Moment hierarchy for a Kitaev–Heisenberg-type model on the hyperoctagon lattice, K = (−1, −1), J = −0.1

Spins 1/2 with Pauli matrices σ = (X, Y, Z) sit on the infinite hyperoctagon lattice (the cubic three-coordinated net (10,3)-a). Its 3D cell has eight sites (A1 to A8), and A6(−1,0,0) is A6 shifted by (−1,0,0) cells. Each cell's twelve bonds form two symmetry classes:
class 1, K₁ = −1: x-bonds A1–A4, A2–A8, A3–A6(−1,0,0), A5–A7; y-bonds A1–A3, A2–A5, A4–A6, A7–A8(1,0,0) (making chains)
class 2, K₂ = −1: z-bonds A1–A2, A3–A8(0,−1,0), A4–A5(0,0,1), A6–A7(0,−1,1) (making dimers)
H = Σ K σᵞᵢσᵞⱼ + J Σ σᵢ·σⱼ counts each bond once, with J = −0.1. Here γ is the bond's own axis. Bound the ground-state energy per site, e.

Bounds and proved ranges are rounded outwards (lower ends down, upper ends up). Gaps and percentages come from the printed numbers.

Let k₁, k₂ be the means of ⟨σᵞσᵞ⟩ over each class and c₁, c₂ those of ⟨σ·σ⟩ over each class. Then e = −k₁ − 0.5 k₂ − 0.1 c₁ − 0.05 c₂. A symmetry that permutes the bonds' axes permutes X, Y and Z with them, by a rotation that includes time reversal if the permutation is odd. One bond is diagonal in Bell states, with levels 1.3, 0.9, −1.1, −1.1. Term by term, e ≥ −(3/2) × 1.1 = −1.6500.

Any state bounds e from above. These repeat a unit along the given cell vectors, perhaps with commuting or disjoint gates on top, so that interval arithmetic can evaluate them on the infinite lattice.
optimized unit | repeated by | e ≤
eight unentangled spins | (1,0,0) (0,1,0) (0,0,1) | −0.65 + 10⁻⁶
eight spins with 12 commuting gates exp(−iθSᶻSᶻ), one a bond, in local axes | (1,0,0) (0,1,0) (0,0,1) | −0.8397
one 16-site cluster | (2,0,0) (0,1,0) (0,0,1) | −0.8164
one 16-site cluster joined by two 4-site, two 3-site and one 2-site gate | (1,1,0) (1,0,1) (0,1,1) | −0.8533

The matrix ⟨P†Q⟩ over any list of operators is positive semidefinite in every state. A ground state averaged over symmetries keeps its energy, so entries can be equated under translations and 16 point operations, and many vanish or coincide by spin symmetries and time reversal. Optimizing over the remaining entries, or moments, is a semidefinite program, whose dual certificate is verified in interval arithmetic. The list is centred on A1, with 1 included, and reach is the sum of an operator's sites' distances from the centre, in bonds. For example, with A1, A4, A3, A2 as sites 0 to 3, the matrix's real part includes
P \ Q | X₀ | X₁ | X₂ | iZ₀Y₂ | iZ₀Y₃
X₀ | 1 | k₁ | ⟨X₀X₂⟩ | k₁ | ⟨Y₀Y₃⟩
X₁ | k₁ | 1 | ⟨X₁X₂⟩ | 0 | 0
X₂ | ⟨X₀X₂⟩ | ⟨X₁X₂⟩ | 1 | −⟨Z₀Z₂⟩ | 0
iZ₀Y₂ | k₁ | 0 | −⟨Z₀Z₂⟩ | 1 | ⟨Y₂Y₃⟩
iZ₀Y₃ | ⟨Y₀Y₃⟩ | 0 | 0 | ⟨Y₂Y₃⟩ | 1

rung | operators added (how many) | moments | e ≥ | relative gap to −0.8533 | uncertified k₁, k₂, c₁, c₂ | seconds
1 | X, Y, Z to reach 1 (12); H's own bond strings to reach 1 (9) | 10 | −1.0048 | 18% | 0.58, 0.58, 0.93, 0.93 | <0.1
2 | X, Y, Z to reach 3 (66); H's own bond strings to reach 3 (27) | 208 | −1.0048 | 18% | 0.58, 0.58, 0.93, 0.93 | <0.1
3 | other Pauli strings on bonds to reach 3 (54) | 328 | −0.9619 | 13% | 0.57, 0.57, 0.71, 0.71 | 0.1
4 | products of spins two steps apart to reach 2 (81) | 717 | −0.9577 | 12% | 0.57, 0.57, 0.65, 0.65 | 0.4
5 | three-spin products to reach 3 (243) | 1347 | −0.9159 | 7.3% | 0.54, 0.54, 0.71, 0.71 | 2
6 | X, Y, Z to reach 4 (138); H's own bond strings to reach 7 (135); other Pauli strings on bonds to reach 7 (270) | 6629 | −0.9081 | 6.4% | 0.53, 0.53, 0.72, 0.72 | 74
Three-spin products live on connected triples.

Starting from rung 5's −0.9159, each group of operators is either dropped or extended by one shell, and the extensions' gains were used to choose rung 6:
operators | e ≥ if dropped | next reach (how many) | moments | e ≥ if extended
X, Y, Z | −0.9161 | 4 (138) | 2583 | −0.9159
H's own bond strings | −0.9159 | 5 (63) | 1933 | −0.9152
other Pauli strings on bonds | −0.9161 | 5 (126) | 2126 | −0.9135
products of spins two steps apart | −0.9161 | not run | – | –
three-spin products | −0.9577 | 5 (324) | 3140 | −0.9157
Dropping three-spin products costs most, 0.0418 or 67% of that rung's gap. Of the extensions that were run, that of other Pauli strings on bonds gains most, 0.0024 or 3.8% of that rung's gap. Adding other Pauli strings on bonds gained 0.0429 at first, but only 0.0002 of that is lost by dropping them now.

Rung 6 raises the −1.6500 found by hand to −0.9081, with a separate certificate that isn't printed. So −0.9081 ≤ e ≤ −0.8533, which is 0.2033 to 0.2581 below the unentangled state's −0.65. Diagonalizing 16 sites with periods (1,0,0) (0,1,1) (0,1,−1) gives an uncertified −0.9006. Minimizing and maximizing a mean under rung 5 and e ≤ −0.8533 bounds it too.
symmetry-averaged mean | rung 6, uncertified | best trial state | proved range
k₁ | 0.533 | 0.390 | 0.289 to 0.654
k₂ | 0.534 | 0.691 | 0.163 to 0.864
c₁ | 0.717 | 0.825 | not run
c₂ | 0.717 | 0.707 | −0.102 to 0.992

At other values of J, rung 5 and a state with commuting gates, its repeating unit and angles chosen afresh for each row, give these bounds, beside the rung's uncertified means:
J | e ≥ | e ≤ | relative gap | k₁ | k₂ | c₁ | c₂
−0.7 | −1.6892 | −1.6513 | 2.3% | 0.48 | 0.48 | 0.93 | 0.93
−0.5 | −1.4146 | −1.3702 | 3.2% | 0.49 | 0.49 | 0.90 | 0.90
−0.3 | −1.1522 | −1.0975 | 5.0% | 0.52 | 0.52 | 0.84 | 0.84
0.1 | −0.7545 | −0.6966 | 8.3% | 0.54 | 0.54 | 0.34 | 0.34
0.3 | −0.7037 | −0.6889 | 2.1% | 0.47 | 0.47 | 0.01 | 0.01
0.7 | −0.9367 | −0.8887 | 5.4% | −0.08 | −0.08 | −1.01 | −1.01